How much charge puts CH⁶⁺'s 4fφ level at −25/18?

An electron in ℝ³ has H = −½Δ − λ(6/r_A + 1/r_B) in atomic units, with A and B fixed 3 apart. 4fφ is the lowest level with axial angular momentum 3. We enclose the coupling λ at which its energy is −25/18.

Bounds are rounded outwards (lower ones down, upper ones up), and the denominator ⟨P·WP⟩ is rounded down. Gaps come from the printed bounds.

Put ξ = (r_A+r_B)/3, η = (r_B−r_A)/3 and ψ = (x+iy)³e^(−2.5ξ)P(ξ,η), with AB along z. Times 2r_Ar_B, the equation becomes LP = λWP, with W = 21ξ + 15η ≥ 6 and
LP = −(ξ²−1)(P_ξξ − 5P_ξ) − 8ξ(P_ξ − 2.5P) − (1−η²)(P_ηη − 6.25P) + 8ηP_η.
L is symmetric for the weight [(ξ²−1)(1−η²)]³e^(−5ξ), under which ξ and η are independent, with ⟨ξ⟩ = 726/365, ⟨ξ²⟩ = 7633/1825, ⟨η²⟩ = 1/9, ⟨η⁴⟩ = 1/33, ⟨η⁶⟩ = 5/429, ⟨η⁸⟩ = 7/1287 and ⟨η¹⁰⟩ = 7/2431.

λ is the lowest eigenvalue of this problem, and Temple's bound needs a floor ρ under the second. The values of 1/λ are the eigenvalues of the attraction relative to −½Δ + 25/18. For one charge Z they are (3/5)Z times 1/4 (once), 1/5, 1/6, …, from hydrogen's levels at m = 3. By Weyl's inequality, the sum's second is at most A's second plus B's first. So 1/λ₂ ≤ (18/5)(1/5) + (3/5)(1/4), and ρ = 100/87 will do. Adding the two top ones already gives λ ≥ 20/21.

L acts as
L(1) = 6.25 + 20ξ − 6.25η²,
L(η) = 14.25η + 20ξη − 6.25η³,
L(η²) = −2 + 24.25η² + 20ξη² − 6.25η⁴,
L(η³) = −6η + 36.25η³ + 20ξη³ − 6.25η⁵,
so P = 1 + 2η + 2η² + η³ has LP = 2.25 + 20ξ + 22.5η + 40ξη + 42.25η² + 40ξη² + 23.75η³ + 20ξη³ − 12.5η⁴ − 6.25η⁵ and WP = 21ξ + 15η + 42ξη + 30η² + 42ξη² + 30η³ + 21ξη³ + 15η⁴.
Then ⟨P·LP⟩/⟨P·WP⟩ ≈ 101.802/101.422, the mean, is between 1.0037 and 1.0038, so λ ≤ 1.0038. The residual f = LP − WP is
2.25 − ξ + 7.5η − 2ξη + 12.25η² − 2ξη² − 6.25η³ − ξη³ − 27.5η⁴ − 6.25η⁵.
Averaged over η, f² is about 11.55 − 9.284ξ + 2.143ξ², and its exact coefficients give ⟨f²⟩ ≤ 2.06. The variance is at most ⟨f²/W⟩/⟨P·WP⟩, and W ≥ 6 puts that under 2.06/(6×101.422) ≤ 0.00339. Temple's bound, mean − variance/(ρ − mean), is λ ≥ 1.0037 − 0.00339/(100/87 − 1.0038) ≥ 0.980.

Goerisch's device recovers what W ≥ 6 wastes: for any polynomial w, ⟨f²/W⟩ ≤ 2⟨fw⟩ − ⟨Ww²⟩ + ⟨(f−Ww)²⟩/6. From 0.344 at w = 0, the best w of degrees (0,1) in ξ and η gives 0.337 (λ ≥ 0.9808), (1,2) gives 0.184 (λ ≥ 0.9912), (1,4) gives 0.0524 (λ ≥ 1.0001), (2,6) gives 0.0459 (λ ≥ 1.0005) and (4,8) gives 0.0451 (λ ≥ 1.0006).

At w = 0, dropping any term but the 1 from 1 + 2η + 2η² + η³ leaves only λ ≤ 1.08 without 2η, [0.22, 1.03] without 2η² and [0.90, 1.01] without η³.

Lehmann's method maximizes Temple's bound over all P of given degrees in ξ and η, still with ρ = 100/87. The small w has the same degrees as P, and the large w, which the gap refers to, one more in ξ and two more in η. Each row raises whichever degree turns out to help more.
degrees | λ ≥ (small w) | λ ≥ (large w) | λ ≤ | gap/λ | time
(0,0) | none | 0.756 | 1.086 | 33% | 2 ms
(0,1) | 0.828 | 0.973 | 1.021 | 4.8% | 6 ms
(0,2) | 0.968 | 0.995 | 1.006 | 1.1% | 9 ms
(0,3) | 0.9920 | 1.0006 | 1.0032 | 0.26% | 10 ms
(0,4) | 0.9965 | 1.0017 | 1.0030 | 0.13% | 20 ms
(1,4) | 1.00194 | 1.00239 | 1.00257 | 0.018% | 50 ms
(1,5) | 1.002307 | 1.002496 | 1.002554 | 0.0058% | 80 ms
(2,5) | 1.002501 | 1.002535 | 1.002547 | 0.0012% | 0.2 s
(2,6) | 1.0025270 | 1.0025410 | 1.0025455 | 0.00045% | 0.2 s

By scaling, charges 6 and 1 at the distance 3λ have the energy (−25/18)/λ². By the virial theorem, distance times energy falls as they part, so CH⁶⁺ at 3 has 4fφ above (−25/18)/1.002541 ≥ −1.386.